Casimir bounds for Ni₇Cu₃ as a 10-site fragment of the triangular lattice

Sites 1, 3, 4, 5, 6, 8, 10 are Ni²⁺ (s = 1); sites 2, 7, 9 are Cu²⁺ (s = 1/2). H = Σ J Sᵢ·Sⱼ over 17 bonds (model values, cm⁻¹):
J = 40 on 1–2, 2–3, 2–6, 3–7, 6–7, 6–9, 7–10, 8–9, 9–10
J = 20 on 1–5, 1–6, 4–5, 5–6, 5–8, 6–8
J = 10 on 2–7, 7–9
Bound E₀, the lowest of its 17,496 energies, by splitting H into solvable pieces.

Bounds, including those in the coupled state's steps, are rounded outwards (lower ones down, upper ones up). Gaps, the slack and its shares come from the printed numbers.

If H is a sum of pieces, E₀ is at least the sum of their lowest eigenvalues. S(A) sums the spins on the sites A, so S(A)² = Σ s(s+1) + 2Σ Sᵢ·Sⱼ. Two such spins of sizes a and b, coupled to c (written a ⊗ b → c), have S(A)·S(B) = [c(c+1) − a(a+1) − b(b+1)]/2. Images are under (1 8)(2 9)(3 10).

Minimizing each bond, E₀ ≥ −9×40×(1/2)×(1 + 1) − 6×20×1×(1 + 1) − 2×10×(1/2)×(1/2 + 1) = −615. That would need S₆·S(1,2,5,7,8,9) = −3×2 − 3×1 = −9, below its minimum −5.5.

A star is a site with some of its neighbours. A linear program shares the couplings among stars:
  20 S₆·S(1,5,7,8) ≥ −20×1×(7/2 + 1) = −90
  40 S₂·S(1,3,6) ≥ −40×(1/2)×(3 + 1) = −80; likewise S₉·S(6,8,10)
  20 S₅·S(1,4,8) ≥ −20×1×(3 + 1) = −80
  10 S₇·S(2,3,10) ≥ −10×(1/2)×(5/2 + 1) = −17.5; likewise S₇·S(3,9,10)
  20 S₇·S(3,6,10) ≥ −20×(1/2)×(3 + 1) = −40
Pairs in several pieces get their full J: 20 + 2×10 = 40 on 3–7; 2×20 = 40 on 6–7 (and pairs equivalent by symmetry). So E₀ ≥ −90 − 2×80 − 80 − 2×17.5 − 40 = −405. No weights do better: ⟨Sᵢ·Sⱼ⟩ = −1 on 1–2, 1–5, 5–6, 5–8, 8–9; −1.5 on 1–6, 6–8; −0.5 on 2–3, 2–6, 6–7, 6–9, 9–10; −0.25 on 2–7, 7–9; −0.75 on 3–7, 7–10; −2 on 4–5 obeys all such inequalities at this energy. But it makes S(1,2,6)² = 4.75 + 2×(−1 − 1.5 − 0.5) = −1.25, below its minimum 0.75.

Adding triangles:
  20 S₅·S(1,4,6,8) ≥ −20×1×(4 + 1) = −100
  10 S₇·S(2,3,6,10) ≥ −10×(1/2)×(7/2 + 1) = −22.5; likewise S₇·S(3,6,9,10)
  20 S₇·S(3,6,10) ≥ −20×(1/2)×(3 + 1) = −40
  10 S(1,2,6)² ≥ 10×(1/2)×(3/2) = 7.5; likewise S(6,8,9)²
  20 S₂·S(1,3) ≥ −20×(1/2)×(2 + 1) = −30; likewise S₉·S(8,10)
  20 S₂·S(3,6) ≥ −20×(1/2)×(2 + 1) = −30; likewise S₉·S(6,10)
Pairs in several pieces get their full J: 2×20 = 40 on 1–2, 2–3, 2–6; 20 + 2×10 = 40 on 3–7, 6–7 (and pairs equivalent by symmetry). Subtract the squares' s(s+1) terms, 40×2 + 20×0.75 = 95. So E₀ ≥ −100 − 2×22.5 − 40 + 2×7.5 − 2×30 − 2×30 − 95 = −385. Bicliques such as S(1,6)·S(2,5) gain nothing.

S(A)², S(B)² and S(A)·S(B) commute, so mixed pieces are solvable too, bonded or not:
  10 S₂·S(1,3,6,7) + S(1,3,6,7)² is least at 1/2 ⊗ 5/2 → 2: 10×(−1.75) + 8.75 = −8.75 [2 images]
  20 S₅·S(1,4,6,8) + 3.25 S(1,4,6,8)² is least at 1 ⊗ 3 → 2: 20×(−4) + 3.25×12 = −41
  30 S₂·S(1,3,6) + 2.5 S(1,3,6)² is least at 1/2 ⊗ 3 → 5/2: 30×(−2) + 2.5×12 = −30 [2 images]
  −6.5 S₄·S(1,6,8) + 1.5 S(1,6,8)² is least at 1 ⊗ 2 → 3: −6.5×2 + 1.5×6 = −4
  36 S₇·S(3,6,10) ≥ −36×(1/2)×(3 + 1) = −72
  −7 S₃·S(1,6) + 1.75 S(1,6)² is least at 1 ⊗ 2 → 3: −7×2 + 1.75×6 = −3.5 [2 images]
  2 S₇·S(3,10) ≥ −2×(1/2)×(2 + 1) = −3
  −2 S₁·S₇ ≥ −2×1×(1/2) = −1; likewise S₇·S₈
  −9.5 S₁·S₈ ≥ −9.5×1×1 = −9.5
Pairs in several pieces get their full J: 30 + 10 = 40 on 1–2, 2–3, 2–6; 5 + 2 − 7 = 0 on 1–3, 3–6; 6.5 − 6.5 = 0 on 1–4, 4–6; 6.5 + 5 + 3.5 + 3 + 2 = 20 on 1–6; 2 − 2 = 0 on 1–7; 6.5 + 3 − 9.5 = 0 on 1–8; 36 + 2×2 = 40 on 3–7, 6–7 (and pairs equivalent by symmetry). Subtract the squares' s(s+1) terms, 2×0.75 + 45.5×2 = 92.5. So E₀ ≥ −2×8.75 − 41 − 2×30 − 4 − 72 − 2×3.5 − 3 − 2×1 − 9.5 − 92.5 = −308.5.

Any state's mean energy bounds E₀ from above. A collinear state with 2, 5, 7, 9 down frustrates 1–6, 2–7, 6–8, 7–9 and gives −13×20 + 2×2.5 + 2×20 = −215. In a coupled state Sᵢ acts as gᵢS(A) (projection theorem), with g = 1 at first. Joining A to B adds the energy K times the product S(A)·S(B), where K = Σ J gᵢgⱼ over the bonds between them:
  Align S(4,8) to 2: g = 1/2.
  Align S(6,10) to 2: g = 1/2.
  S(6,10) with S₉, 2 ⊗ 1/2 → 3/2: product (3.75 − 6 − 0.75)/2 = −1.5, K = 2×40×(1/2) = 40, energy −60; g scales by (6 − 1.5)/3.75 = 6/5 and −1/5.
  S₃ with S(6,9,10), 1 ⊗ 3/2 → 5/2: product (8.75 − 2 − 3.75)/2 = 1.5, K = 0, energy 0; g scales by (2 + 1.5)/8.75 = 2/5 and 3/5.
  S(3,6,9,10) with S₇, 5/2 ⊗ 1/2 → 2: product (6 − 8.75 − 0.75)/2 = −1.75, K = 40×(2/5) + 2×40×(9/25) + 10×(−3/25) = 43.6, energy −76.3; g scales by (8.75 − 1.75)/6 = 7/6 and −1/6.
  S₁ with S(3,6,7,9,10), 1 ⊗ 2 → 3: product (12 − 2 − 6)/2 = 2, K = 20×(21/50) = 8.4, energy 16.8; g scales by (2 + 2)/12 = 1/3 and 2/3.
  S(1,3,6,7,9,10) with S₂, 3 ⊗ 1/2 → 5/2: product (8.75 − 12 − 0.75)/2 = −2, K = 40×(1/3) + 40×(14/45) + 40×(7/25) + 10×(−1/9) = 538/15, energy −1076/15; g scales by (12 − 2)/8.75 = 8/7 and −1/7.
  S(1,2,3,6,7,9,10) with S(4,8), 5/2 ⊗ 2 → 9/2: product (24.75 − 8.75 − 6)/2 = 5, K = 20×(8/25)×(1/2) + 40×(−8/75)×(1/2) = 16/15, energy 16/3; g scales by (8.75 + 5)/24.75 = 5/9 and 4/9.
  S(1,2,3,4,6…10) with S₅, 9/2 ⊗ 1 → 7/2: product (15.75 − 24.75 − 2)/2 = −5.5, K = 20×(40/189) + 2×20×(2/9) + 20×(8/45) = 3152/189, energy < −91.72.
So E₀ ≤ −60 − 76.3 + 16.8 − 1076/15 + 16/3 − 91.72 = −277.62, with S = 7/2.

method | certified E₀ | relative gap to −294.44
17 bonds | ≥ −615.00 | 109%
+ 126 stars | ≥ −405.00 | 38%
+ 8 triangles | ≥ −385.00 | 31%
+ 8 bicliques | ≥ −385.00 | 31%
13 pieces as above | ≥ −308.50 | 4.8%
best mixed pieces found (1 s) | ≥ −306.58 | 4.1%
SDP, ⟨O†O⟩ ≥ 0 for O linear in the spins (27 moments, <0.1 s) | ≥ −505.91 | 72%
SDP, O quadratic (505 moments, 0.3 s) | ≥ −299.64 | 1.8%
collinear | ≤ −215.00 | 27%
coupled | ≤ −277.62 | 5.7%
diagonalization (blocks ≤ 708, 0.3 s) | −294.45 to −294.44 | 0

Uncertified ⟨Sᵢ·Sⱼ⟩, averaged over images, in the ground state (coupled state in brackets): −0.401 (−0.467) on 1–2, −1.121 (−1.193) on 1–5, −0.377 (0.820) on 1–6, −0.740 (−0.686) on 2–3, −0.460 (−0.655) on 2–6, 0.201 (0.216) on 2–7, −0.660 (−0.665) on 3–7, −1.378 (−1.222) on 4–5, −0.328 (−0.978) on 5–6, −0.588 (−0.630) on 6–7. The last split's slack, −294.44 + 308.5 = 14.06, divides among its pieces by how far their means in that state (from unrounded correlations) exceed their minima:
piece | mean | minimum | share with images
36 S₇·S(3,6,10) | −68.66 | −72 | 24%
−7 S₃·S(1,6) + 1.75 S(1,6)² | −2.33 | −3.5 | 17%
−2 S₁·S₇ | 0.1 | −1 | 16%
20 S₅·S(1,4,6,8) + 3.25 S(1,4,6,8)² | −39.3 | −41 | 12%
30 S₂·S(1,3,6) + 2.5 S(1,3,6)² | −29.21 | −30 | 11%
−6.5 S₄·S(1,6,8) + 1.5 S(1,6,8)² | −3.01 | −4 | 7%
10 S₂·S(1,3,6,7) + S(1,3,6,7)² | −8.31 | −8.75 | 6%
−9.5 S₁·S₈ | −8.84 | −9.5 | 5%
2 S₇·S(3,10) | −2.64 | −3 | 3%
Rounding makes the shares total 101%.

Diagonalization finds S = 5/2 for the ground state, not the coupled state's 7/2. It puts other total spins, led by 7/2, above −291.64, so at least 2.8 cm⁻¹ higher.